A four-state model of the dipole moment μ_z of PF₂, bounded by hand

PF₂ lies in the yz plane, with z pointing from P along the bisector of its two equal bonds. It has P–F = 1.62 Å and ∠FPF = 99°. Take the Coulomb Hamiltonian Ĥ of 15 electrons (18 more are frozen) in 10 orbitals: 6a₁² 4b₂² 7a₁² 2b₁² 1a₂² 5b₂² 8a₁² 3b₁¹ of Hartree–Fock (ROHF) in cc-pVDZ, and the 2 virtual combinations closest to the STO-3G space. A is the dipole moment μ_z, Σqz over all charges q, about the centre of nuclear charge (in D).

Keep only the ROHF determinant Φ and the normalized parts 8a₁² → 6b₂² of ĤΦ, 8a₁ → 9a₁ of AΦ and 4b₂ 8a₁ → 6b₂ 9a₁ of ĤΦ. In that order, rounding defines a finite model. With rows separated by semicolons, the energy above Φ's, in 0.01 Eh, is
H = [0, 7, 0, 7; 7, 102, −5, −8; 0, −5, 57, 0; 7, −8, 0, 131],
and A = −1.856 + 0.1B, with
B = [0, 0, 29, 0; 0, −13, 0, 0; 29, 0, −27, 14; 0, 0, 14, 17].
Enclose ⟨B⟩ in the lowest eigenvector ψ of H, whose eigenvalue is E₀. Bounds are rounded outwards.

The bounds on s² and 2sΔ, and the second proof's energy U, are rounded up before they are used. Widths and the percentage come from the printed numbers.

Without its first row and column, H has Gershgorin discs that start at 102 − 5 − 8 = 89, 57 − 5 = 52 and 131 − 8 = 123. By interlacing, its second eigenvalue is at least β = 52. The discs of B give −70 ≤ B ≤ 31. A trial vector with mean energy U and variance σ² is within an angle of ψ whose sine s obeys s² ≤ σ²/(σ² + (β − U)²). If B has mean b and variance Δ² in it, splitting ψ along and across it gives b − 2sΔ − s²(b + 70) ≤ ⟨B⟩ ≤ b + 2sΔ + s²(31 − b).

Φ itself has U = b = 0, σ² = 7² + 7² = 98 and Δ² = 29² = 841. So s² ≤ 98/(98 + 52²) ≈ 0.0350, 2sΔ ≤ 10.9, and ⟨B⟩ lies in [−14, 12].

First-order perturbation theory gives (1, −7/102, 0/57, −7/131), and 20 times that rounds to v = (20, −1, 0, −1). Then v·v = 402, Hv = (−14, 46, 5, 17) and Bv = (0, 13, 566, −17), so U = −343/402 ≈ −0.85323, σ² = 2626/402 − U² ≈ 5.8043, b = 4/402 ≈ 0.010 and Δ² = 320814/402 − b² ≈ 798.0. So s² ≤ 5.8043/(5.8043 + 52.853²) ≈ 0.00208, 2sΔ ≤ 2.58, and ⟨B⟩ lies in [−2.8, 2.7].

Correcting each entry but the first by its residual over H_ii − U gives (20, −1 − 45.1/102.9, −5/57.9, −1 − 16.1/131.9), and 5 times that rounds to v = (100, −7, 0, −6). Then v·v = 10085, Hv = (−91, 34, 35, −30) and Bv = (0, 91, 2816, −102), so U = −9158/10085 ≈ −0.908081, σ² = 11562/10085 − U² ≈ 0.32184, b = −25/10085 ≈ −0.002 and Δ² = 7948541/10085 − b² ≈ 788.2. So s² ≤ 0.32184/(0.32184 + 52.908²) ≈ 0.000115, 2sΔ ≤ 0.603, and ⟨B⟩ lies in [−0.7, 0.7].

A second proof needs no gap. If H + λB − L is positive, its mean in ψ gives λ⟨B⟩ ≥ L − E₀ ≥ L − U, with U = −0.908 from the last v. Each L is just under the lowest eigenvalue of H + λB, found numerically, at the best of 12 round λ of each sign. For λ = 0.02 and L = −0.9249 that matrix is [0.9249, 7, 0.58, 7; 7, 102.6649, −5, −8; 0.58, −5, 57.3849, 0.28; 7, −8, 0.28, 132.2649]. Eliminating from the last row up, exactly but shown rounded, leaves [0.55443, 7.42339, 0.56518; 7.42339, 102.18102, −4.98306; 0.56518, −4.98306, 57.38431], then [0.54886, 7.47247; 7.47247, 101.74831], and finally 0.54886 − 7.47247²/101.74831 ≈ 8×10⁻⁵. All pivots are positive, so ⟨B⟩ ≥ (−0.9249 + 0.908)/0.02 = −0.845.

For λ = −0.02 and L = −0.9102 that matrix is [0.9102, 7, −0.58, 7; 7, 103.1702, −5, −8; −0.58, −5, 58.4502, −0.28; 7, −8, −0.28, 131.5702]. Eliminating from the last row up, exactly but shown rounded, leaves [0.53778, 7.42563, −0.5651; 7.42563, 102.68377, −5.01703; −0.5651, −5.01703, 58.4496], then [0.53231, 7.37712; 7.37712, 102.25313], and finally 0.53231 − 7.37712²/102.25313 ≈ 8×10⁻⁵. All pivots are positive, so ⟨B⟩ ≤ (−0.9102 + 0.908)/(−0.02) = 0.11.

The second proof's interval is 1.5 times narrower than the first proof's best. Together they put ⟨B⟩ in [−0.7, 0.11], and this model's ⟨A⟩ in [−1.926, −1.845] D. Diagonalization (uncertified) gives E₀ = −0.9119, a second eigenvalue of 56.5 against β = 52, and ⟨B⟩ = −0.365, of whose size the width is 222%. With all ²B₁ states of these orbitals, ⟨A⟩ would be −1.59; the bounds cover neither the truncation nor the rounding.